Ground-state bootstrap of a soft mode with three components

On the whole of ℝ³, with ħ = 1, H = ½(p_x² + p_y² + p_z²) + V and
  V = (x² + y² + z²) + (x² + y² + z²)² − 2(x²y² + x²z² + y²z²) − (xy + yz + xz) − 0.5x².
Bound the ground energy E₀ on both sides.

Bounds, including derived ones, are rounded outwards (lower ones down, upper ones up). Widths, growth factors and percentages come from the printed numbers, and keep two significant digits.

Expanded, V = x⁴ + y⁴ + z⁴ + 0.5x² − xy − xz + y² − yz + z². The ground state is invariant under (x, y, z) → (−x, −y, −z) and (y, z) → (z, y). The partial derivatives of V are
  V_x = 4x³ + x − y − z
  V_y = 4y³ − x + 2y − z
  V_z = 4z³ − x − y + 2z
Stationarity, ⟨[H, O]⟩ = 0, gives
  O = xp_x: ⟨p_x²⟩ = 4⟨x⁴⟩ + ⟨x²⟩ − ⟨xy⟩ − ⟨xz⟩
  O = yp_y: ⟨p_y²⟩ = 4⟨y⁴⟩ − ⟨xy⟩ + 2⟨y²⟩ − ⟨yz⟩
  O = xp_y − yp_x: −4⟨x³y⟩ + 4⟨xy³⟩ − ⟨x²⟩ + ⟨xy⟩ − ⟨xz⟩ + ⟨y²⟩ + ⟨yz⟩ = 0
  O = xp_z − zp_x: −4⟨x³z⟩ + 4⟨xz³⟩ − ⟨x²⟩ − ⟨xy⟩ + ⟨xz⟩ + ⟨yz⟩ + ⟨z²⟩ = 0
So E₀ = ⟨ε⟩, with ε = 3x⁴ + 3y⁴ + 3z⁴ + x² − 2xy − 2xz + 2y² − 2yz + 2z².

Every state has ⟨O†O⟩ ≥ 0, and the ground state also has ⟨O†[H, O]⟩ ≥ 0, as O cannot lower its energy. For O = ∂_x + W, with a polynomial W, these are ⟨P⟩ ≥ 0 and ⟨N⟩ ≥ 0, where
  P = xV_x + W² − W_x, N = ½V_xx − 2WV_x + 0.5|∇W|², and likewise in the other variables.

From below:
  O = ∂_x + 1.5x − 0.3y − 0.3z: P₁ = 4x⁴ + 3.25x² − 1.9xy − 1.9xz + 0.09y² + 0.18yz + 0.09z² − 1.5
  O = ∂_y − 0.3x + 1.7y − 0.3z: P₂ = 4y⁴ + 0.09x² − 2.02xy + 0.18xz + 4.89y² − 2.02yz + 0.09z² − 1.7
  O = ∂_z − 0.3x − 0.3y + 1.7z: P₃ = 4z⁴ + 0.09x² + 0.18xy − 2.02xz + 0.09y² − 2.02yz + 4.89z² − 1.7
  ε − 0.5P₁ − 0.5P₂ − 0.5P₃ = x⁴ + y⁴ + z⁴ − 0.715x² − 0.13xy − 0.13xz − 0.535y² − 0.07yz − 0.535z² + 2.45
This equals 2.06 + vᵀGv, where the positive pivots of G's Gaussian elimination show that it is a sum of squares:
  v = (z², yz, y², xz, xy, x², 1), G = [1, 0, −0.12, 0, 0.08, −0.11, −0.2675; 0, 0.24, 0, −0.08, −0.077, 0.03, −0.035; −0.12, 0, 1, 0.077, 0, −0.11, −0.2675; 0, −0.08, 0.077, 0.22, −0.03, 0, −0.065; 0.08, −0.077, 0, −0.03, 0.22, 0, −0.065; −0.11, 0.03, −0.11, 0, 0, 1, −0.3575; −0.2675, −0.035, −0.2675, −0.065, −0.065, −0.3575, 0.39], pivots ≈ 1.0, 0.24, 0.99, 0.19, 0.17, 0.96, 0.010
Hence E₀ ≥ 2.06.

From above:
  O = ∂_x + 2.8x: N₄ = −22.4x⁴ + 0.4x² + 5.6xy + 5.6xz + 4.42
  O = ∂_y + 2.7y: N₅ = −21.6y⁴ + 5.4xy − 4.8y² + 5.4yz + 4.645
  O = ∂_z + 2.7z: N₆ = −21.6z⁴ + 5.4xz + 5.4yz − 4.8z² + 4.645
  −ε − 0.18N₄ − 0.19N₅ − 0.19N₆ = 1.032x⁴ + 1.104y⁴ + 1.104z⁴ − 1.072x² − 0.034xy − 0.034xz − 1.088y² − 0.052yz − 1.088z² − 2.5607
This equals −3.46 + vᵀGv:
  v = (z², yz, y², xz, xy, x², 1), G = [1.104, 0, −0.03, 0, 0.015, −0.03, −0.544; 0, 0.06, 0, −0.015, −0.015, 0.023, −0.026; −0.03, 0, 1.104, 0.015, 0, −0.03, −0.544; 0, −0.015, 0.015, 0.06, −0.023, 0, −0.017; 0.015, −0.015, 0, −0.023, 0.06, 0, −0.017; −0.03, 0.023, −0.03, 0, 0, 1.032, −0.536; −0.544, −0.026, −0.544, −0.017, −0.017, −0.536, 0.8993], pivots ≈ 1.1, 0.060, 1.1, 0.056, 0.043, 1.0, 0.023
Hence E₀ ≤ 3.46.

Give weight 1 to x, y and z and weight 2 to each momentum. Both conditions, for all O up to a total weight, and stationarity, for products of two such O, form a semidefinite program in the moments. Its least and greatest ⟨H⟩ bound E₀, and its duals are checked exactly. The width between the bounds is relative to the zero-point energy, E₀ − min V ≈ 2.64.

constraints | free moments | lower | upper | width | seconds
⟨V⟩ with position moments only | 13 | −0.0294 | none | — | 0.03
weight 2, without ⟨O†[H, O]⟩ ≥ 0 | 12 | 2.15 | none | — | 0.04
weight 2 (13 operators) | 12 | 2.15 | 3.37 | 0.46 | 0.07
weight 3 (32 operators) | 32 | 2.6037 | 2.647 | 0.016 | 0.2
weight 4 (71 operators) | 65 | 2.606813 | 2.60728 | 1.8×10⁻⁴ | 1
weight 5 (140 operators) | 129 | 2.60682722 | 2.60682780 | 2.2×10⁻⁷ | 8

Trial states give E₀ ≤ 2.657 (Hartree product) and E₀ ≤ 2.60682726 (24 oscillator states a variable). The bootstrap's upper bound passes the first at weight 3.

With constraints left out at weight 4, each bound's distance from the opposite end of the best interval, [2.60682722, 2.60682726], grows by the factor in brackets:

restriction | lower | upper
no product of two momenta | 2.60671 (×8.2) | 2.60738 (×1.2)
⟨O†O⟩ only without momenta | 2.32 (×20000) | 2.692 (×190)
⟨O†O⟩ only to weight 3 | 2.6043 (×180) | 2.618 (×25)
no O of weight 4 acts on x | 2.6053 (×110) | 2.625 (×40)
no O of weight 4 acts on y or z | 2.6051 (×120) | 2.630 (×51)

The same constraints bound other means. The further columns are uncertified.

mean of | certified at weight 4 | a loose optimum at weight 2, without ⟨O†[H, O]⟩ ≥ 0 | Hartree product state
x² | [0.26846, 0.26892] | 0.3731 | 0.26
y² | [0.24337, 0.24360] | 0.32 | 0.23
xy | [0.03759, 0.03782] | 0.089 | 0 within 10⁻⁴
yz | [0.03339, 0.03356] | 0.076 | 0 within 10⁻⁴
x⁴ | [0.19740, 0.19760] | 0.1392 | 0.18
p_x² | [0.98311, 0.98348] | 0.75 | 0.99

The loose optimum has ⟨x⁴⟩/⟨x²⟩² = 1.00, as if |x| took a single value, while the true ratio is in [2.729, 2.742]. The covariance of x and y is in [0.03759, 0.03782], so they are correlated. A Gaussian with variances 0.25, 0.23 and 0.23 gives E₀ ≤ 2.6769, above the best upper bound by 2.7% of the zero-point energy.